23 + 6 unequal charges on the sphere S² with the logarithmic repulsion −ln r

29 classical particles lie on the unit sphere in ℝ³: 23 of kind A with charge q = 1 and 6 of kind B with charge q = 6. A pair at chord distance r has the energy qq′ times −ln r. Enclose the lowest total energy E₀.

Bounds are rounded outwards (lower ones down, upper ones up). Unless stated otherwise, gaps come from the printed bounds, and shares of the gap are rounded so that they add up.

With t = x·y = 1 − r²/2, two unit charges have f(t) = −½ ln(2 − 2t). The zonal polynomials of S² are P₁ = t, P₂ = (3t² − 1)/2, P₃ = (5t³ − 3t)/2, P₄ = (35t⁴ − 30t² + 3)/8, … By the addition theorem, Σ_ij z_i z_j P_k(t_ij) ≥ 0 for any weights z.

First take z = q. Then any h = Σ c_k P_k ≤ f with c₁, c₂, … ≥ 0 gives E₀ ≥ [3481c₀ − 239h(1)]/2, as Σq = 59 and Σq² = 239. That is the Delsarte–Yudin problem for M = 3481/239 ≈ 14.565 equal particles. If their low multipoles vanished, a particle's partners would have Σ t^j = M⟨t^j⟩ − 1, with the uniform average ⟨t^j⟩, that is −1, 3.855, −1, 1.913, −1, 1.0807, … The best h of degree m touches f at the nodes t of their Gauss or Radau rule, with weights w, and proves 119.5 Σ w f. The table uses the unrounded t and w.
m | t (w) | f(t) | lower bound
1 | −0.074 (13.56) | −0.3821 | −620
2 | −1 (3.33), 0.227 (10.24) | −0.6931, −0.2177 | −541.9
3 | −0.623 (6.51), 0.434 (7.05) | −0.5887, −0.06223 | −510.7
4 | −1 (1.37), −0.391 (6.49), 0.511 (5.7) | −0.6931, −0.5117, 0.01122 | −503.1
5 | −0.843 (2.89), −0.236 (5.58), 0.541 (5.1) | −0.6523, −0.4527, 0.04241 | −501.3

A single h touches f at the same t for all pairs, whatever their charges. Instead give pairs of the kinds a and b their own h_ab = c_ab + Σ G_k[a, b] P_k ≤ f. If the matrices G_k are positive semidefinite, each multipole term T_k = ½ Σ_ij q_i q_j G_k[a_i, a_j] P_k(t_ij) is nonnegative, and E is a constant plus Σ_pairs qq′(f − h_ab) + Σ T_k. A certificate of degree 4, checked in interval arithmetic, is
h_AA = −0.23063 + 0.6779 P₁ + 0.3045 P₂ + 0.1615 P₃ + 0.0723 P₄
h_AB = −0.23546 + 0.6371 P₁ + 0.251 P₂ + 0.0998 P₃ + 0.0282 P₄
h_BB = −0.24901 + 0.5988 P₁ + 0.2069 P₂ + 0.0633 P₃ + 0.011 P₄
The G_k pass an exact positivity test, with determinants 3.0×10⁻⁵, 5.0×10⁻⁸, 0.00026, 6.0×10⁻⁸. The constant is qq′c_ab for each pair, less ½q² Σ_k G_k[a, a] for each particle:
E₀ ≥ 253 × (−0.23063) + 828 × (−0.23546) + 540 × (−0.24901) − 11.5 × 1.2162 − 108 × 0.88 = −496.80197.

Semidefinite programs give the best certificates. The middle columns are the dual optimum's nearest shell with at least 0.05 partners, as t (partners), and are uncertified.
degree | A around A | A around B | B around B | lower bound | seconds
1 | 0.036 (22) | −0.055 (23) | −0.154 (5) | −618 | 0.07
2 | 0.38 (17.91) | 0.251 (16.36) | 0.102 (4.04) | −539.3 | 0.1
4 | 0.727 (10.6) | 0.518 (8.15) | 0.293 (3.07) | −496.77 | 0.2
6 | 0.825 (6.59) | 0.564 (7.66) | 0.277 (3.01) | −490.94 | 0.2
9 | 0.871 (4.43) | 0.63 (5.34) | 0.305 (2.82) | −488.160 | 0.4
15 | 0.88 (3.24) | 0.642 (6.51) | 0.312 (1.81) | −487.8704 | 0.8
24 | 0.88 (3.17) | 0.642 (6.67) | 0.312 (1.72) | −487.8693 | 0.8

The best of 800 numerical descents (point group C1) has its nearest pairs in these ranges (up to four in a row).
pairs | t (partners) | energy of all such pairs
A around A | 0.91 to 0.8 (3.22), 0.7 to 0.43 (3.48), 0.32 to −1 (15.3) | −54.01169
A around B | 0.67 to 0.62 (6.5), 0.43 to 0.14 (4.67), 0.03 (0.17), −0.04 to −0.05 (0.33) | −220.44016
B around B | 0.32 to 0.31 (1.67), −0.1 to −0.13 (1.67), −0.46 to −0.5 (0.67), −0.97 (1) | −213.32343
So −487.8693 ≤ E₀ ≤ −487.7752. Relative to the correlation energy (the 174.7 saved over random positions), the gap is 7.7% with a single h of degree 5, and with matrices 75% at degree 1, 29% at 2, 5.1% at 4, 1.8% at 6, 0.22% at 9, 0.054% at 15 and 0.054% at 24.

From unrounded values, the last gap comes from f − h on AA pairs (25%), f − h on AB pairs (17%), T₁₂ (10%), T₁₃ (10%) and other terms, each no larger (38% in all). In the degree-24 certificate, the top eigenvectors of G₁, G₂, …, times the charges, weight a B 5.48, 4.52, 3.25, 1.84, 0.49, −0.6, −1.3, −1.48 times as much as an A, against the charge ratio 6.